A bulk donor with uniaxial chiral spin–orbit coupling, in a Zeeman field

In effective atomic units, H = ½p² + 0.6(σ_xp_x + σ_yp_y) + ½σ_zp_z − 0.2σ_z − 1/r, with Pauli matrices σ. Enclose E, the lowest level with J_z = L_z + σ_z/2 = 1/2, in the 3D continuum.

Bounds, including intermediate ones, are rounded outwards (lower ones down, upper ones up), and each ε up to which W ≥ 0 is proved is rounded down. Gaps and percentages come from the printed numbers.

Without the attraction, H₀ has the lowest band ½p² − √((0.6p_x)² + (0.6p_y)² + (½p_z − 0.2)²). At its minimum the spin lies along the field, and the energy is E₀ = −0.5²/2 − 0.2 = −0.325.

Absorbing the coupling into a matrix gauge field costs at most (0.25 + 0.36 + 0.36)/2, so the diamagnetic inequality gives E ≥ −0.5 − 0.485 − 0.2 = −1.185. Giving 0.32p² to the attraction puts its lowest level in this sector, n = 1, at −0.5/0.64. Then the band of H₀ − 0.32p² starts at −0.6²/0.72 − 0.36·0.2²/0.22 = −311/550. Together, E ≥ −1.3468. From above, the trial function e^(−λr) with nℓ, m, spin = 1s, 0, ↑ has ⟨H⟩ = 0.5λ² − λ − 0.2, and λ = 1 gives E ≤ −0.7.

To prove E ≥ ε, show that H − ε has no negative eigenvalue. For a share t of the kinetic energy, write H − ε = [t(p² + λ²)/2 − 1/r] + W. The bracket is diagonal in the Sturmians, which are Coulomb functions with the common exponent λ and ⟨1/r⟩ = 1, here times i^ℓ. Its entries are tλn − 1, with n = radial nodes + ℓ + 1, so only the first few are negative. If W ≥ 0, then W ≥ WP(PWP)⁻¹PW for any projector P (Aronszajn), and with P on a few Sturmians that leaves a finite matrix. For one function φ, with w = ⟨s, Wφ⟩ on each Sturmian s, the determinant changes sign, so that one negative eigenvalue is lifted, if ⟨φ, Wφ⟩ + Σw²/(tλn − 1) < 0. Sturmians left out of a table have w = 0.

Take t = 0.62, λ = 1.3 and ε = −1.067. Then the band of H₀ − 0.31p² starts at −0.6²/0.76 − 0.38·0.2²/0.22 ≥ −0.54278. That is at least ε + tλ²/2 = −0.5431, so W ≥ 0. For the single Sturmian φ with nℓ, m, spin = 1s, 0, ↑,
  Wφ = [0.494/r + 0.222 + 0.6(σ_xp_x + σ_yp_y) + ½σ_zp_z − 0.2σ_z]φ.
The table has each operator's element between s and φ at λ = 1. By scaling, w is their sum with the weights 0.222/1.3 ≈ 0.17077, 0.6, 0.5 and −0.2/1.3 ≈ −0.15385, plus 0.494 for s = φ.
s (nℓ, m, spin) | overlap | σ_xp_x + σ_yp_y | σ_zp_z | σ_z | w | tλn − 1 | w²/(tλn − 1)
1s, 0, ↑ | 1 | 0 | 0 | 1 | 0.5109 | −0.194 | −1.345
2s, 0, ↑ | −√2/2 | 0 | 0 | −√2/2 | −0.01196 | 0.612 | 2.3e-4
2p, 1, ↓ | 0 | −1 | 0 | 0 | −0.6000 | 0.612 | 0.5882
2p, 0, ↑ | 0 | 0 | √2/2 | 0 | 0.3536 | 0.612 | 0.2043
The last column and ⟨φ, Wφ⟩ = 0.5109 add up to −0.041 < 0. That lifts the bracket's only negative entry, so E ≥ −1.067.

A mixture φ = Σ c·s does better, at t = 0.49, λ = 1.5 and ε = −1.003. Then the band of H₀ − 0.245p² starts at −0.6²/1.02 − 0.51·0.2²/0.22 ≥ −0.44567. That covers ε + tλ²/2 = −0.45175. With ⟨X⟩ for ⟨s, Xφ⟩ at λ = 1.5,
  w = ⟨s, Wφ⟩ = 0.765·n·c − 0.122⟨1⟩ + 0.6⟨σ_xp_x + σ_yp_y⟩ + 0.5⟨σ_zp_z⟩ − 0.2⟨σ_z⟩.
s (nℓ, m, spin) | c | ⟨1⟩ | ⟨σ_xp_x + σ_yp_y⟩ | ⟨σ_zp_z⟩ | ⟨σ_z⟩ | w | tλn − 1 | w²/(tλn − 1)
1s, 0, ↑ | 15 | 10.47 | −4.000 | −2.121 | 10.47 | 4.643 | −0.265 | −81.35
2s, 0, ↑ | −1 | −8.404 | 0 | 0 | −8.404 | 1.176 | 0.47 | 2.943
2p, 1, ↓ | 4 | 5.333 | −15.00 | 0 | −5.333 | −2.464 | 0.47 | 12.92
2p, 0, ↑ | −3 | −4.0000 | 0 | 10.607 | −4.0000 | 2.002 | 0.47 | 8.528
3s, 0, ↑ | 0 | 0.8165 | 2.309 | 1.225 | 0.8165 | 1.735 | 1.205 | 2.498
3p, 1, ↓ | 0 | −2.6667 | 1.4142 | 0 | 2.6667 | 0.6405 | 1.205 | 0.34
3p, 0, ↑ | 0 | 2.000 | 0 | −1.000 | 2.000 | −1.144 | 1.205 | 1.086
3d, 1, ↓ | 0 | 0 | 4.2426 | −4.0000 | 0 | 0.5456 | 1.205 | 0.25
3d, 0, ↑ | 0 | 0 | 3.266 | −3.464 | 0 | 0.2276 | 1.205 | 0.043
Here Σ cw = 52.61 and the last column sums to −52.74. Their total is negative, so E ≥ −1.003.

Now P takes all Sturmians with n ≤ N. The upper bound is Rayleigh–Ritz's in the same shells, with its own λ, and both are checked in interval arithmetic.
N | functions | λ | t | lower | upper | gap/binding | seconds, given λ
1 | 1 | 1.4 | 0.57 | −1.066 | −0.70 | 0.55 | 0.01
2 | 4 | 1.4 | 0.537 | −1.0006 | −0.984 | 0.025 | 0.01
3 | 9 | 1.2 | 0.62 | −0.99606 | −0.9944 | 0.0025 | 0.009
5 | 25 | 1.2 | 0.62 | −0.9956129 | −0.9956042 | 1.3e-5 | 0.01
7 | 49 | 1.5 | 0.48 | −0.995610421 | −0.995610376 | 6.7e-8 | 0.01
The binding energy obeys 0.670610376 ≤ E₀ − E ≤ 0.670610421, and relative gaps use its lower end. The earlier lower bounds fall short of the best upper one by 28% (diamagnetic inequality), 52% (shared kinetic energy), 11% (one-function projection) and 1.1% (mixture).

Perturbation theory from −1/2 adds −0.2 at first order, and −0.485 (ℓ = 1) at second order. Its total, −1.185, is below the best lower bound by 28% of the binding energy.

Keeping only the lowest angular momenta, at N = 5 and the same λ, with t searched afresh:
max ℓ | its weight in ψ at N = 7 (uncertified) | lower | upper
0 | 0.7794 | −1.067 | −0.69
1 | 0.2194 | −0.9967 | −0.9943
2 | 0.0011 | −0.995633 | −0.99549
3 | 9.0e-5 | −0.9956134 | −0.9956027

At N = 5 and λ = 1.2, a small t leaves more Sturmians with tλn < 1, and a large t makes W ≥ 0 fail sooner:
t | 1/(tλ) | W ≥ 0 is proved up to ε = | lower
0.06 | 13.9 | −0.3762 | none found
0.2 | 4.17 | −0.5003 | −0.995685
0.3 | 2.78 | −0.5946 | −0.995634
0.62 | 1.34 | −0.9892 | −0.9956129
0.81 | 1.03 | −1.5652 | −1.566

The best Ritz function's moments (uncertified), with the first trial's in brackets, are ⟨1/r⟩ ≈ 1.14 (1.00), ⟨r⟩ ≈ 1.27 (1.50), ⟨σ_xp_x + σ_yp_y⟩ ≈ −0.611 (0), ⟨σ_zp_z⟩ ≈ −0.356 (0) and ⟨σ_z⟩ ≈ 0.758 (1.00).

Other levels, bounded the same way:
sector | level | lower | upper | level − E ≥ | ≤
J_z = −1/2 | 1 | −0.78553 | −0.78548 | 0.21008 | 0.21014
J_z = 3/2 | 1 | −0.56819 | −0.56818 | 0.42742 | 0.42744
J_z = −3/2 | 1 | −0.49596 | −0.49595 | 0.49965 | 0.49967

Varying a factor on the coupling:
factor | E₀ | binding at least | at most
0.3 | −0.21125 | 0.51810 | 0.51811
0.7 | −0.26125 | 0.59059 | 0.59060
1 | −0.325 | 0.67061 | 0.67062
1.4 | −0.4456 | 0.79950 | 0.79951